Exactly solvable pieces for the spin-5/2 Heisenberg model on a 1/3-depleted face-centred cubic lattice, J = (1/2, 2/3, 1/2, 1)

Spins 5/2 sit on an infinite face-centred cubic lattice with 1/3 of its sites removed. Its 3D cell has four sites (A1, A2, B1, B2), and B2(0,1,0) is B2 shifted by (0,1,0) cells. Each cell's 14 bonds form four symmetry classes:
class 1, J₁ = 1/2: A1–B2, A1–B2(0,1,0), A2–B1, A2–B1(0,−1,0) (making chains)
class 2, J₂ = 2/3: A1–A2, A1–A2(1,0,0), A1–A2(0,1,0), A1–A2(1,1,0) (making sheets)
class 3, J₃ = 1/2: A1–B1, A1–B1(1,0,0), A2–B2, A2–B2(−1,0,0) (making chains)
class 4, J₄ = 1: B1–B2(0,0,−1), B1–B2(−1,0,−1) (making chains)
H = Σ J Sᵢ·Sⱼ counts each bond once, with ħ = 1. Bound the ground-state energy per site, e.

Decimal bounds are rounded outwards (lower ones down, upper ones up). Gaps and percentages come from the printed numbers.

Let cₖ be the mean of ⟨S·S⟩ over class k. The classes have 1, 1, 1 and 1/2 bonds per site, so e = (1/2)c₁ + (2/3)c₂ + (1/2)c₃ + (1/2)c₄. An operator inequality on a small piece, averaged over its symmetry copies, constrains c₁, c₂, c₃ and c₄ in any state. Minimizing e under such constraints gives a lower bound. A piece's sites are numbered as listed, and a sum of spins shares its letter with its quantum number.

Single bonds allow −35/4 ≤ c₁, c₂, c₃, c₄ ≤ 25/4, so e ≥ −455/24, with the optimum c = (−35/4, −35/4, −35/4, −35/4).

Stars.
(a) On the four-arm star {B1, A2, A2(0,1,0), B2(0,0,−1), B2(−1,0,−1)}, K = S₂+S₃+S₄+S₅ and T = S₁+K give S₁·K = (1/2)T(T+1) − (1/2)K(K+1) − 35/8, with minimum −55/2 at (K, T) = (10, 15/2) (next −25 at (9, 13/2), then −45/2 at (8, 11/2)). Its bonds 1–2, 1–3 (class 1) and 1–4, 1–5 (class 4) give 2c₁ + 2c₄ ≥ −55/2, which the last optimum's −35 violates.
(b) On the six-arm star {A1, A2, B1, A2(1,0,0), A2(0,1,0), B1(1,0,0), A2(1,1,0)}, K = S₂+…+S₇ and T = S₁+K give S₁·K = (1/2)T(T+1) − (1/2)K(K+1) − 35/8, with minimum −40 at (K, T) = (15, 25/2) (next −75/2 at (14, 23/2), then −35 at (13, 21/2)). Its bonds 1–2, 1–4, 1–5, 1–7 (class 2) and 1–3, 1–6 (class 3) give 4c₂ + 2c₃ ≥ −40, which the last optimum's −105/2 violates.
(c) The six-arm star {B1, A1, A2, A1(−1,0,0), A2(0,1,0), B2(0,0,−1), B2(−1,0,−1)} has the levels of (b). Its bonds 1–3, 1–5 (class 1), 1–2, 1–4 (class 3) and 1–6, 1–7 (class 4) give 2c₁ + 2c₃ + 2c₄ ≥ −40, which the last optimum's −105/2 violates.
By (a), (b) and (c), e = (1/6)(2c₁ + 2c₄) + (1/6)(4c₂ + 2c₃) + (1/12)(2c₁ + 2c₃ + 2c₄) ≥ −55/12 − 20/3 − 10/3 = −175/12, now at c = (−25/4, −55/8, −25/4, −15/2).

Simplices.
(d) On the triangle {A1, A2, B1}, T = S₁+S₂+S₃ gives S₁·S₂ + S₁·S₃ + S₂·S₃ = (1/2)T(T+1) − 105/8, with minimum −51/4 at T = 1/2 (next −45/4 at 3/2, then −35/4 at 5/2). Its bonds 2–3 (class 1), 1–2 (class 2) and 1–3 (class 3) give c₁ + c₂ + c₃ ≥ −51/4, which the last optimum's −155/8 violates.
The new optimum also rests on pieces of an earlier kind.
(e) On the two-arm star {B1, B2(0,0,−1), B2(−1,0,−1)}, K = S₂+S₃ and T = S₁+K give S₁·K = (1/2)T(T+1) − (1/2)K(K+1) − 35/8, with minimum −15 at (K, T) = (5, 5/2) (next −25/2 at (4, 3/2), then −23/2 at (5, 7/2)). Its two bonds of class 4 give 2c₄ ≥ −15, which the last optimum's −15 just meets.
(f) The four-arm star {A1, A2, A2(1,0,0), A2(0,1,0), A2(1,1,0)} has the levels of (a). Its four bonds of class 2 give 4c₂ ≥ −55/2, which the last optimum's −55/2 just meets.
By (e), (f) and (d), e = (1/4)(2c₄) + (1/24)(4c₂) + (1/2)(c₁ + c₂ + c₃) ≥ −15/4 − 55/48 − 51/8 = −541/48, now at c = (−25/4, −55/8, 3/8, −15/2).

Complete multipartite pieces.
(g) On the square pyramid {B1, A1, A1(−1,0,0), A2, A2(0,1,0)}, K = S₂+S₃, L = S₄+S₅ and T = S₁+K+L give S₁·K + S₁·L + K·L = (1/2)T(T+1) − (1/2)L(L+1) − (1/2)K(K+1) − 35/8, with minimum −34 at (K, L, T) = (5, 5, 1/2) (next −65/2 at (5, 5, 3/2)). Its bonds 1–4, 1–5 (class 1), 2–4, 2–5, 3–4, 3–5 (class 2) and 1–2, 1–3 (class 3) give 2c₁ + 4c₂ + 2c₃ ≥ −34, which the last optimum's −157/4 violates.
By (e), (d) and (g), e = (1/4)(2c₄) + (1/3)(c₁ + c₂ + c₃) + (1/12)(2c₁ + 4c₂ + 2c₃) ≥ −15/4 − 17/4 − 17/6 = −65/6, now at c = (−25/4, −17/4, −9/4, −15/2).

Pieces with weighted inner bonds.
(h) On the 7-site piece {B1, B2(0,0,−1), B2(−1,0,−1), A1, A1(−1,0,0), A2, A2(0,1,0)}, K = S₄+S₅, L = S₆+S₇, M = K+L, N = S₂+S₃+M and T = S₁+N give 6S₁·N + 5K·L = 3T(T+1) − 3N(N+1) + (5/2)M(M+1) − (5/2)L(L+1) − (5/2)K(K+1) − 105/4, with minimum −255 at (K, L, M, N, T) = (5, 5, 2, 7, 9/2) and (5, 5, 3, 8, 11/2) (next −250 at (5, 5, 1, 6, 7/2) and (5, 5, 4, 9, 13/2)). Its bonds 1–6, 1–7 (class 1), 4–6, 4–7, 5–6, 5–7 (class 2), 1–4, 1–5 (class 3) and 1–2, 1–3 (class 4), counted with their weights, give 12c₁ + 20c₂ + 12c₃ + 12c₄ ≥ −255, which the last optimum's −277 violates.
(i) On the 7-site piece {B1, B2(0,0,−1), B2(−1,0,−1), A1, A1(−1,0,0), A2, A2(0,1,0)}, K = S₄+S₅, L = S₆+S₇, M = K+L, N = S₂+S₃+M and T = S₁+N give 8S₁·N + 5K·L = 4T(T+1) − 4N(N+1) + (5/2)M(M+1) − (5/2)L(L+1) − (5/2)K(K+1) − 35, with minimum −300 at (K, L, M, N, T) = (5, 5, 3, 8, 11/2) and (5, 5, 4, 9, 13/2) (next −295 at (5, 5, 2, 7, 9/2) and (5, 5, 5, 10, 15/2)). Its bonds 1–6, 1–7 (class 1), 4–6, 4–7, 5–6, 5–7 (class 2), 1–4, 1–5 (class 3) and 1–2, 1–3 (class 4), counted with their weights, give 16c₁ + 20c₂ + 16c₃ + 16c₄ ≥ −300, which the last optimum's −341 violates.
By (h) and (i), e = (1/120)(12c₁ + 20c₂ + 12c₃ + 12c₄) + (1/40)(16c₁ + 20c₂ + 16c₃ + 16c₄) ≥ −17/8 − 15/2 = −77/8, now at c = (−3, −6, −3/4, −15/2).

Trial states give upper bounds.
Point the spins in a plane, with A1 at 0°, A2 at 135°, B1 at 240°, B2 at 240°, and turn them by 0°, 0° and 180° per cell along the three axes. Then c₁ = (25/8)cos 105° + (25/8)cos 120°, c₂ = (25/4)cos 135°, c₃ = (25/8)cos 105° + (25/8)cos 120° and c₄ = (25/4)cos 180°, so e ≤ −8.4425.
Put A2 and B2 down and A1 and B1 up in every cell. Then 4 of 4, 4 of 4, 0 of 4 and 2 of 2 bonds are antiparallel, so c = (−25/4, −25/4, 25/4, −25/4) and e ≤ −175/24 < −7.2916.
On each antiparallel bond, with i up and j down, now apply exp(−2iθ SˣᵢSʸⱼ), and write s = sin θ, u = cos θ. These gates commute, and a partner of spin S shortens a site's mean spin by u^(2S). Summing 2S over a site's partners gives m = 30 (A1, A2) and 20 (B1, B2). With g = uᵐ⁻¹, a gated bond's ⟨S·S⟩ is multiplied by gᵢgⱼ + s(gᵢ + gⱼ), and any other's by u^(2S) for each partner that its ends don't share:
  c₁ = −(25/4)u⁴⁸ − (25/4)su¹⁹ − (25/4)su²⁹
  c₂ = −(25/4)u⁵⁸ − (25/2)su²⁹
  c₃ = (25/4)u³⁰
  c₄ = −(25/4)u³⁸ − (25/2)su¹⁹
At s = 0.05, c ≈ (−6.4921, −6.4151, 6.0197, −6.5700) and e ≤ −7.7979.

Each row keeps the pieces above it, except in the last column. Gaps run from the exact fractions above to the −8.4425 of the coplanar state, relative to its magnitude.
pieces added | inequalities kept for these pieces (the strongest for each left side) | e ≥ | gap | e ≥ from these and single bonds
single bonds | 8 | −18.9584 | 125% | −18.9584
stars | 29 | −14.5834 | 73% | −14.5834
simplices | 1 | −11.2709 | 34% | −12.2084
complete multipartite pieces | 8 | −10.8334 | 28% | −12.5417
pieces with weighted inner bonds | 462 | −9.6250 | 14% | −9.6250
The last column also rests on:
  2c₃ + 2c₄ ≥ −30, from equal weights on the square {A1, B2(0,0,−1), B1, B1(1,0,0)} (opposite corners first)
  for simplices, e = (1/6)c₂ + (1/2)c₄ + (1/2)(c₁ + c₂ + c₃) ≥ −35/24 − 35/8 − 51/8 = −293/24
  for complete multipartite pieces, e = (1/6)c₁ + (1/3)c₄ + (1/12)(2c₃ + 2c₄) + (1/6)(2c₁ + 4c₂ + 2c₃) ≥ −35/24 − 35/12 − 5/2 − 17/3 = −301/24
Of the inequalities kept in all rows together, 490 aren't printed above, as no bound in the table needs them.

So −9.6250 ≤ e ≤ −8.4425. The coplanar state, with c ≈ (−2.3713, −4.4194, −2.3713, −6.25), leaves slack 34.7008 in (h) and 35.7304 in (i). Multiplied by 1/120 and 1/40, that is 24% and 76% of the gap of 1.1825. With e ≤ −8.4425, single bonds and the lettered inequalities force −6.875 ≤ c₂ ≤ 2.337; c₃ ≤ 6.032; −7.500 ≤ c₄ ≤ −2.718.